A correlation in the Ising model with three-spin terms on the triangular lattice

The infinite triangular lattice has a site at each integer (x,y). Bonds join sites that differ by (1,0), (0,1) or (1,−1). Each site has a spin + or −, and δᵢⱼ is 1 for equal spins and 0 otherwise. Likewise uᵢ = 1 marks a + spin, and tᵢⱼₖ = 1 three spins whose product is +. The Boltzmann weight has a factor (3/2)^δᵢⱼ for each bond and (5/3)^(tᵢⱼₖ) for each triangle of bonds. Bound ⟨tᵢⱼₖ⟩ on sites (0,0), (0,1) and (1,0), averaged over the lattice's symmetries, in any periodic Gibbs state.

Bounds are rounded outwards (lower ones down, upper ones up), and the gaps between them come from the printed numbers.

Averaging over lattice symmetries keeps a state Gibbs. In a Gibbs state any finite set of free sites has Boltzmann probabilities given its boundary (the Dobrushin–Lanford–Ruelle equations), but the boundary's distribution is unknown. So any quantity's average lies between its least and greatest conditional mean, and terms that average to zero by symmetry may be added to it first. The tables give these conditional means, with one boundary state for each distinct row of means, and in each ⟨X⟩ is the wanted average.

Let site 0 = (0,0) be free, with the boundary 1 = (1,0), 2 = (−1,0), 3 = (0,1), 4 = (0,−1), 5 = (1,−1), 6 = (−1,1). Take X = (t₀₁₃ + t₀₁₅ + t₀₂₄ + t₀₂₆ + t₀₃₆ + t₀₄₅)/6, Y = u₀ and V = (u₁ + u₂ + u₃ + u₄ + u₅ + u₆)/6. By symmetry ⟨Y⟩ = ⟨V⟩.
boundary | odds +:− | X | Y | V | X + (1/6)(Y − V) | X + (1/2)(Y − V)
++++++ | 15625:64 | 0.9959 | 0.9959 | 1 | 0.995 | 0.9939
+++++− | 225:16 | 466/723 | 225/241 | 5/6 | 0.661 | 0.695
++++−− | 81:100 | 281/543 | 81/181 | 2/3 | 1567/3258 | 0.408
+++−−+ | 25:4 | 18/29 | 25/29 | 2/3 | 0.653 | 0.718
+++−−− | 9:25 | 59/102 | 9/34 | 1/2 | 0.539 | 0.461
++−−−− | 4:25 | 18/29 | 4/29 | 1/3 | 0.588 | 0.523
+−+−+− | 25:9 | 59/102 | 25/34 | 1/2 | 0.618 | 0.696
+−+−−− | 100:81 | 281/543 | 100/181 | 1/3 | 0.554 | 0.627
+−−+−+ | 729:15625 | 0.9554 | 0.0446 | 1/2 | 0.880 | 0.728
+−−−−− | 400:729 | 0.4514 | 0.3543 | 1/6 | 0.483 | 0.545
−−−−−− | 1000000:531441 | 0.65298 | 0.65298 | 0 | 0.762 | 0.979
X + (1/6)(Y − V) is least at ++++−−, so ⟨X⟩ ≥ 1567/3258. X + (1/2)(Y − V) is greatest at ++++++, so ⟨X⟩ ≤ 0.9939.

Using every such identity gives a linear program for the boundary states' probabilities. Each row below adds one set of free sites, which replaces any that it contains. Gaps are relative to |⟨tᵢⱼₖ⟩ − 1/2|, the distance from random states, which is 0.481 at the last row's midpoint.
region added | unknowns | ⟨tᵢⱼₖ⟩ ≥ | ⟨tᵢⱼₖ⟩ ≤ | gap | time
each single site | 13 | 0.578 | 0.984 | 84% | 0.01 s
(0,0), (0,1) | 84 | 0.960 | 0.983 | 4.8% | 0.03 s
(0,0), (1,0), (0,1) | 104 | 0.964 | 0.983 | 4.0% | 0.05 s
(0,0), (0,1), (0,2) | 392 | 0.9781 | 0.9826 | 0.94% | 0.4 s
(1,−1), (0,0), (1,0), (0,1) | 576 | 0.9786 | 0.9826 | 0.83% | 1 s
(0,0), (1,0), (0,1), (1,1), (0,2) | 1,056 | 0.9790 | 0.9826 | 0.75% | 9 s
(0,0), (1,0), (2,0), (0,1), (1,1), (0,2) | 720 | 0.9790 | 0.9826 | 0.75% | 3 s
(1,−1), (2,−1), (0,0), (1,0), (2,0), (0,1), (1,1) | 1,134 | 0.9790 | 0.9826 | 0.75% | 12 s

In row 3, the range is [0.319, 0.988] from one region and its own symmetries alone, [0.408, 0.985] with identities between single sites and [0.910, 0.983] with those between pairs. With the weight (3/2)^(δᵢⱼ) changed to w^(δᵢⱼ), row 3 gives [0.612, 0.799] at w = 8/7, [0.826, 0.913] at w = 5/4, [0.995, 0.998] at w = 2 and [0.091, 1.000] at w = 3.